Driven Jaynes–Cummings model with a Stark term: lowest level of a sector

A doublet (σz = ±1, σ₊ = σ₋† = |↑⟩⟨↓|) couples to an untruncated oscillator a. In units of a's quantum,
H = a†a + 1.5σz − 0.1σz a†a + 1.5(aσ₊ + a†σ₋) + 0.25(σ₊ + σ₋).
Enclose the lowest energy E among the states that H connects to |0,↓⟩ (no quanta).

Bounds are rounded outwards (lower ones down, upper ones up). Gaps, misses and percentage errors come from the printed numbers.

aσ₊ annihilates |0,↓⟩, and σ₊ and a†σ₋ alternately generate |0,↓⟩, |0,↑⟩, |1,↓⟩, |1,↑⟩, |2,↓⟩, …. In this chain d(n) = ⟨n|H|n⟩ and β(n) = ⟨n−1|H|n⟩², counting sites from 0.
|j,↓⟩: d(2j) = j − 1.5 + 0.1j = 1.1j − 1.5, β(2j) = 2.25j.
|j,↑⟩: d(2j+1) = j + 1.5 − 0.1j = 0.9j + 1.5, β(2j+1) = 0.0625.
Thus d = −1.5, 1.5, −0.4, 2.4, 0.7, 3.3, 1.8, 4.2, … and β = 0, 0.0625, 2.25, 0.0625, 4.5, 0.0625, 6.75, 0.0625, ….

For any weight q > 0, a link can lower the energy by at most qψ(n)² + (β/q)ψ(n−1)², by a completed square. So H ≥ diag R, with R(n) = d(n) − q(n) − β(n+1)/q(n+1) and q(0) = 0. The weights q(2j) = j and q(2j+1) = 0.625 give
R(2j) = 1.1j − 1.5 − j − 0.1 = 0.1j − 1.6,
R(2j+1) = 0.9j + 1.5 − 0.625 − 2.25 = 0.9j − 1.375.
So R = −1.6, −1.375, −1.5, −0.475, −1.4, … and E ≥ R(0) = −1.6.

Now keep sites 0 to 4 exact. For the tail, q(2j) = j and q(2j+1) = 1 give
R(2j) = 1.1j − 1.5 − j − 0.0625 = 0.1j − 1.5625,
R(2j+1) = 0.9j + 1.5 − 1 − 2.25 = 0.9j − 1.75.
Beyond site 4, R(n) ≥ R(6) = −1.2625 ≥ x = −1.5591, so there the pivots of H − x, eliminated inwards by p(n) = d(n) − x − β(n+1)/p(n+1), are at least q(n). From q(5) = 1, rounding down:
p(4): 2.2591 − 0.0625/1 → 2.1966
p(3): 3.9591 − 4.5/2.1966 → 1.9104
p(2): 1.1591 − 0.0625/1.9104 → 1.1263
p(1): 3.0591 − 2.25/1.1263 → 1.0614
p(0): 0.0591 − 0.0625/1.0614 → 0.0002
All are positive, so E ≥ −1.5591. The state ψ = (50, −12, 16, −2, 2) has Σψ² = 2908 and Σdψ² = −3750 + 216 − 102.4 + 9.6 + 2.8 = −3624, and the links subtract 2(600√0.0625 + 192√2.25 + 32√0.0625 + 4√4.5) ≥ 908.97, so ⟨H⟩ ≤ (−3624 − 908.97)/2908 ≤ −1.5587.

The coupling lowers the level by S = d(0) − E ≈ 0.0589. Each row is a separate certificate, whose pivots keep more digits than the worked ones.
last site kept | lower (pivots) | upper (chain cut there) | gap/S | time
1 | −1.576 | −1.520 | 0.95 | 2 ms
2 | −1.5617 | −1.5562 | 0.093 | 2 ms
3 | −1.5593 | −1.5575 | 0.031 | 2 ms
4 | −1.558907 | −1.558825 | 0.0014 | 2 ms
6 | −1.55885338 | −1.55885299 | 6.6e-6 | 3 ms
7 | −1.558853104 | −1.558853062 | 7.1e-7 | 7 ms

The bound −1.6 misses by 70% of S, of which 51% is ⟨R⟩ − R(0) and 49% the dropped squares. Uncertified, ⟨a†a⟩ ≈ 0.0889 and ⟨σz⟩ ≈ −0.901.

Second-order perturbation theory about site 0 gives −1.5 − 0.0625/3 ≈ −1.5208, which is too high by 65% of S. Fourth order adds (0.0625/3²)(0.0625/3 − 2.25/1.1) ≈ −0.0141, and the sum, −1.5349, is too high by 41% of S.

With the couplings scaled by λ, new round weights, and the miss and S taken from each row's upper bound:
λ | bound from the least R | E | its miss/S
0.25 | −1.50313 | [−1.50136, −1.50135] | 132%
0.5 | −1.51250 | [−1.50627, −1.50626] | 100%
1.5 | −4.188 | [−2.096, −2.095] | 352%
2 | −7.55 | [−3.13, −3.12] | 273%
3 | −18.80 | [−6.16, −6.15] | 272%